A moment bootstrap for the attractive Hubbard model on the square lattice with diagonal bonds at n = 6/5

Spin-½ electrons move on an infinite two-dimensional lattice. The bond vectors, in the lattice basis, are of two types:
  α (sides): (1,0), (0,1), with t = 1
  β (diagonals): (1,1), (1,−1), with t = −0.3
Each site has eight bonds.

  H = −Σ_bonds t T_ij + Σ_sites U d_i,

with T_ij = Σ_σ (c†_iσ c_jσ + h.c.), n_i = n_i↑ + n_i↓ and d_i = n_i↑ n_i↓. Here U = −4. There are n = 6/5 electrons per site, and e is the ground-state energy per site. Which families of operators raise the lower bound on e most?

Bounds on e are rounded outwards (lower ones down, upper ones up). Gaps and percentages come from the rounded bounds.

For any operators O_a, the matrix ⟨O_a† O_b⟩ is positive semidefinite. The expectation values (moments) of a ground state averaged over the symmetries of H obey this. So the least energy of all symmetric moments that do, and that have the given density, is a lower bound, which a sum of squares certifies. Sites are named by position, so 10 is the site at (1,0). The equation of motion
  [c↑(11), H] = 0.3 [c↑(00) + c↑(02) + c↑(20) + c↑(22)] − [c↑(01) + c↑(10) + c↑(12) + c↑(21)] − 4 n↓(11) c↑(11)
suggests which O to try.

Positive density matrices on single bonds, kept throughout, give e ≥ −5.8363. At that optimum the amplitudes g = ⟨c†_i↑ c_j↑⟩ around a site have Σg² = 8 × 0.3928² ≈ 1.234, above Pauli's limit ⟨n↑⟩(1 − ⟨n↑⟩) = 0.600 × 0.400 ≈ 0.240. Operators are taken from windows: those of radius 0 to 3, counted in bonds, around the sites 00 01 10 hold 3, 15, 35 and 63 sites. Taking as O every c_i and c†_i in the largest window gives −4.0631. That optimum has Σg² = 4 × 0.199² + 4 × 0.074² ≈ 0.180. The site is empty, spin up, spin down or doubly occupied with probabilities 0.3735, 0.0265, 0.0265 and 0.5735, for which Cauchy–Schwarz allows 0.0265(√0.3735 + √0.5735)² ≈ 0.050, so no state has these moments. Adding b_iσ = (2n_i,−σ − 1)c_iσ gives −3.5046. With windows of radius 0, 1, 2 and 3 this bound is −4.9216, −3.5569, −3.5179 and −3.5046.

Upper bounds come from trial states. Uncorrelated sites, filled at random so as to minimize just the on-site terms, have energy −2.4. A BCS state (on-site pair amplitudes up to 0.31) gives e ≤ −3.2833. Separate strips holding 3/4 of the bonds, in matrix-product states of bond dimension 50, give e ≤ −3.1984. A gap is the distance from a lower bound to −3.2833, relative to the energy −2.4 + 3.2833 = 0.8833 gained over the uncorrelated sites.

Each round now tries every remaining family and keeps the best. One-site operators fill the window of radius 1, and the others that of radius 0, which has 3 bonds. Here a pair i, j is a bond; a triple i, j, k is any three connected sites; ñ_i = n_i − 1; S is the spin. Adjoints and all spin components are included. The 4-site ρ is the density matrix of the sites 00 01 10 11. A ground state also has ⟨[H, O]⟩ = 0, which is tried for number-conserving O of low degree whose equation needs no new moments. Each entry is the rise of the rounded lower bound, in percent of the distance 0.2213 from −3.5046 to the upper bound, and 0 stands for anything under 0.05.
family | new moments at first | round 1 | round 2 | round 3 | round 4 | round 5 | round 6
{n_i, n_i², S_i, c†_i c_j} | 60 | 0 | 0 | 0 | 0 | 0 | 0
{c_i c_i, c_i c_j} | 21 | 0 | 0 | 0 | 0 | 0 | 0
ñ_i c_j | 145 | 2.7 | 1.2 | 2.8 | kept | kept | kept
S_i c_j | 146 | 3.0 | 1.3 | kept | kept | kept | kept
c†_i c_j c_j | 148 | 2.1 | 1.0 | 2.4 | 3.3 | kept | kept
S_i S_j | 2 | 0 | 0 | 0 | 0 | 0 | 0
{c†_i b_j, b†_i b_j} | 26 | 0 | 0 | 0 | 0 | 0 | 0
S_i b_j | 146 | 4.4 | kept | kept | kept | kept | kept
c†_i c_j c_k | 370 | 0 | 0 | 0.1 | 0.3 | 0.4 | 0.5
ñ_i ñ_j c_k | 203 | 0 | 0 | 0 | 0.3 | 0.2 | 0.3
c_i c_j c_k | 3 | 0 | 0 | 0 | 0 | 0 | 0
4-site ρ | 157 | 0 | 0.3 | 1.4 | 0.7 | 0.7 | 0.8
⟨[H, O]⟩ = 0 | 0 | no equations | no equations | no equations | no equations | 0.9 | kept
Once S_i c_j is in, the gain from ñ_i c_j grows from 1.2% to 2.8%. Once S_i c_j is in, the gain from c†_i c_j c_j grows from 1.0% to 2.4%.

In the ladder each row adds to those above it. The last columns are some uncertified means at one optimum. Sums and limits use their unrounded values.
added | moments | largest matrix | seconds for this solve alone | lower bound | gap | d_i | T_ij on α | T_ij on β | S_i·S_j on α | S_i·S_j on β | Σg² | its Cauchy–Schwarz limit
bonds only | 18 | 4 | <0.1 | −5.8363 | 289% | 0.438 | 1.571 | −1.571 | −0.243 | −0.243 | 1.234 | 0.214
c_i | 51 | 63 | 0.1 | −4.0631 | 88% | 0.573 | 0.796 | −0.295 | −0.040 | −0.013 | 0.180 | 0.050
b_i | 117 | 126 | 0.8 | −3.5046 | 25% | 0.488 | 0.705 | −0.233 | −0.052 | −0.032 | 0.138 | 0.170
S_i b_j | 263 | 132 | 0.7 | −3.4948 | 24% | 0.487 | 0.703 | −0.236 | −0.039 | −0.003 | 0.138 | 0.172
S_i c_j | 404 | 138 | 1 | −3.4920 | 24% | 0.486 | 0.702 | −0.240 | −0.033 | −0.006 | 0.137 | 0.173
ñ_i c_j | 549 | 144 | 2 | −3.4858 | 23% | 0.484 | 0.703 | −0.240 | −0.035 | −0.005 | 0.138 | 0.175
c†_i c_j c_j | 695 | 150 | 2 | −3.4785 | 22% | 0.480 | 0.704 | −0.248 | −0.038 | −0.007 | 0.139 | 0.179
⟨[H, O]⟩ = 0 | 695 | 150 | 2 | −3.4765 | 22% | 0.481 | 0.703 | −0.244 | −0.037 | −0.007 | 0.138 | 0.178
4-site ρ | 817 | 150 | 2 | −3.4748 | 22% | 0.481 | 0.702 | −0.245 | −0.037 | −0.006 | 0.138 | 0.178
all the others at once | 1467 | 159 | 5 | −3.4739 | 22% | 0.481 | 0.702 | −0.245 | −0.037 | −0.006 | 0.138 | 0.179
A spin with eight neighbours has Σ_j S_i·S_j ≥ −2.5. In the row 'c_i', a site holds a spin with probability 0.053, which allows −0.133, yet the sum is −0.211. The later rows respect this to 0.01.

From the bound −3.4748 after round 6, leaving out c_i costs 0.5149; b_i costs 0.2561; S_i c_j costs 0.0110; c†_i c_j c_j costs 0.0095; ñ_i c_j costs 0.0069; ⟨[H, O]⟩ = 0 costs 0.0021; S_i b_j costs 0.0021; 4-site ρ costs 0.0017.

The gap 0.1906 of the best bound splits among the terms of H by the difference of their uncertified means:
term | coefficient per site | mean in the bound | in the best trial state | part of the gap
d_i | −4 | 0.4806 | 0.4545 | 0.104
T_ij on α bonds | −2 | 0.7023 | 0.6643 | 0.076
T_ij on β bonds | 0.6 | −0.2451 | −0.2276 | 0.011

Result: −3.4739 ≤ e ≤ −3.2833, a gap of 22%.